Cutting a C₂₄H₁₈ anion with four hexagons into fragments: lower bounds in the Hubbard model

The neutral parent is C₂₄H₁₈, with the SMILES C=Cc1cc(C=Cc2ccccc2)cc2ccc3ccccc3c12. Its 24 carbons, numbered in that order, have one π orbital each, and the 27 bonds are 1–2–…–13, 14–15–…–24, 3–24, 5–14, 8–13, 15–24 and 18–23. The Hamiltonian is H = −Σ tᵢⱼhᵢⱼ + U Σ nᵢ↑nᵢ↓, where hᵢⱼ = Σσ (c†ᵢσ cⱼσ + h.c.) hops along a bond. The hopping tᵢⱼ is 1.1 on 1–2 and 6–7, 0.9 on 2–3, 5–6 and 7–8, and 1 on the other bonds, with U = 12.

We bound E₀, the lowest energy of this finite lattice model with 25 π electrons, using interacting pieces of at most six atoms.

Bounds are rounded outwards (lower ones down, upper ones up, after a tiny safety margin that can shift even round values). Gaps and percentages come from the printed numbers.

From above, the best determinant found gives 6.334 and a matrix-product state of bond dimension 300 gives E₀ ≤ 4.067, with a hopping energy of −13.2. For a lower bound, put xᵢ = nᵢ − 1 and qᵢ = xᵢ²/2. Since Σxᵢ = 1, the on-site terms equal 12Σqᵢ + 6, and any multiple μ(Σxᵢ − 1) can be subtracted. If H is cut into pieces, E₀ is at least the sum of their lowest eigenvalues, each taken over all electron numbers N and spins S (Anderson's bound).

Start with the bonds. Each term is shared equally among those of the 27 pieces that contain it. Here μ = 5.4, which leaves a constant of 11.4. Like pieces share a row.

piece | how many | N, S | energy ≥
−1.1h₁₂ + 12q₁ + 6q₂ − 5.4x₁ − 2.7x₂ | 1 | 3, 1/2 | −0.661
−0.9h₂₃ + 6q₂ + 4q₃ − 2.7x₂ − 1.8x₃ | 3 | 3, 1/2 | −0.652
−h₃₄ + 4q₃ + 6q₄ − 1.8x₃ − 2.7x₄ | 10 | 3, 1/2 | −0.752
−h₃,₂₄ + 4(q₃ + q₂₄) − 1.8(x₃ + x₂₄) | 4 | 2, 0 | −0.829
−1.1h₆₇ + 6(q₆ + q₇) − 2.7(x₆ + x₇) | 1 | 3, 1/2 | −0.801
−h₉,₁₀ + 6(q₉ + q₁₀) − 2.7(x₉ + x₁₀) | 8 | 3, 1/2 | −0.701

So E₀ ≥ 11.4 − 0.661 − 3×0.652 − 10×0.752 − 4×0.829 − 0.801 − 8×0.701 = −8.462. The pieces' ground states disagree: ⟨q₃⟩ is 0.073 in {3, 24} but 0.264 in {2, 3} (the symmetry-averaged trial state has 0.064). Moving a little of a term to the piece where it contributes the higher energy raises the sum.

The next table tunes the shares, then adds a free-electron piece that spans the whole graph (its minimum is −Σ|one-electron levels|), and then lets overlapping pieces trade terms Sᵢ·Sⱼ, xᵢxⱼ and longer hops that cancel in the sum. Each entry has its own tuned μ. A piece that lies inside a larger one is dropped. A linking piece is a bond that those rings miss, with its neighbours if that makes at most six.

pieces | how many | atoms in each | equal | tuned | free piece | trades | gap/hopping energy | seconds
bonds | 27 | 2 | −7.16 | −7.12 | −6.71 | −6.71 | 82% | 6.4
stars (an atom and its neighbours) | 23 | 3–4 | 0.06 | 1.39 | 1.39 | 1.44 | 20% | 12
connected triples | 37 | 3 | −1.09 | 0.12 | 0.12 | 0.15 | 30% | 20
hexagons with linking pieces | 8 | 4–6 | 1.87 | 2.52 | 2.52 | 2.58 | 11% | 32
connected sets of four | 58 | 4 | −0.45 | 1.79 | 1.79 | 1.95 | 16% | 190
bonds with all their neighbours | 26 | 4–6 | 0.60 | 2.30 | 2.30 | 2.43 | 12% | 100

For the hexagons with linking pieces, the three steps remove 30%, 0% and 3% of the equal shares' gap.

Here is a whole certificate on the hexagons with linking pieces, with the shares from the column “tuned” rounded. Here μ = 4.25, which leaves a constant of 10.25. A piece's slack is its mean in the trial state less its bound.

piece | copies | N, S | energy ≥ | slack
−1.1h₁₂ − 0.9h₂₃ − 0.5h₃₄ − 0.55h₃,₂₄ + 12(q₁ + q₂) + 7.6q₃ + 2.95q₄ + 2.55q₂₄ − 4.25(x₁ + x₂) − 2.6x₃ − 1.1x₄ − 0.85x₂₄ | 1 | 5, 1/2 | −0.864 | 0.155
−0.5h₃₄ − 0.45h₃,₂₄ − 0.55h₄₅ − 0.7h₅,₁₄ − h₁₄,₁₅ − 0.4h₁₅,₂₄ + 4.4q₃ + 6.15q₄ + 4.85q₅ + 10.65q₁₄ + 5.95q₁₅ + 3.05q₂₄ − 1.65x₃ − 2.1(x₄ + x₁₅) − 1.75x₅ − 3.8x₁₄ − 0.9x₂₄ | 1 | 7, 1/2 | −1.124 | 0.243
−0.45h₄₅ − 0.75h₅₆ − 0.3h₅,₁₄ − 0.4h₆₇ + 2.9q₄ + 6.5q₅ + 7q₆ + 2.45q₇ + 1.35q₁₄ − 1.05x₄ − 2.25x₅ − 2.3x₆ − 0.95x₇ − 0.45x₁₄ | 1 | 5, 1/2 | −0.530 | 0.153
−0.15(h₅₆ + h₇₈) − 0.25h₆₇ + 0.65(q₅ + q₈) + 2.15q₆ + 2.25q₇ − 0.25(x₅ + x₈) − 0.75(x₆ + x₇) | 1 | 4, 0 | −0.188 | 0.061
−0.45h₆₇ − 0.75h₇₈ − 0.35(h₈₉ + h₈,₁₃) + 2.85q₆ + 7.3q₇ + 6.3q₈ + 2(q₉ + q₁₃) − 1.2x₆ − 2.55x₇ − 2x₈ − 0.7(x₉ + x₁₃) | 1 | 5, 1/2 | −0.521 | 0.143
−0.65(h₈₉ + h₈,₁₃) − (h₉,₁₀ + h₁₀,₁₁ + h₁₁,₁₂ + h₁₂,₁₃) + 5.05q₈ + 10(q₉ + q₁₃) + 12(q₁₀ + q₁₁ + q₁₂) − 2x₈ − 3.55(x₉ + x₁₃) − 4.25(x₁₀ + x₁₁ + x₁₂) | 1 | 6, 0 | −1.308 | 0.055
−(h₁₅,₁₆ + h₁₆,₁₇ + h₁₇,₁₈ + h₂₃,₂₄) − 0.6h₁₅,₂₄ − 0.55h₁₈,₂₃ + 6.05q₁₅ + 12(q₁₆ + q₁₇) + 6.1q₁₈ + 6.75q₂₃ + 6.4q₂₄ − 2.15x₁₅ − 4.25(x₁₆ + x₁₇) − 2.1x₁₈ − 2.25x₂₃ − 2.5x₂₄ | 1 | 6, 0 | −1.695 | 0.501
−(h₁₈,₁₉ + h₁₉,₂₀ + h₂₀,₂₁ + h₂₁,₂₂ + h₂₂,₂₃) − 0.45h₁₈,₂₃ + 5.9q₁₈ + 12(q₁₉ + q₂₀ + q₂₁ + q₂₂) + 5.25q₂₃ − 2.15x₁₈ − 4.25(x₁₉ + x₂₀ + x₂₁ + x₂₂) − 2x₂₃ | 1 | 6, 0 | −1.529 | 0.264

So E₀ ≥ 10.25 − 0.864 − 1.124 − 0.530 − 0.188 − 0.521 − 1.308 − 1.695 − 1.529 = 2.491. The slacks add up to 1.575, which is this certificate's gap up to rounding, and 32% of that lies in the piece on {15, 16, 17, 18, 23, 24}. The best entry in the table of all the cuts gives 2.58 ≤ E₀ ≤ 4.067.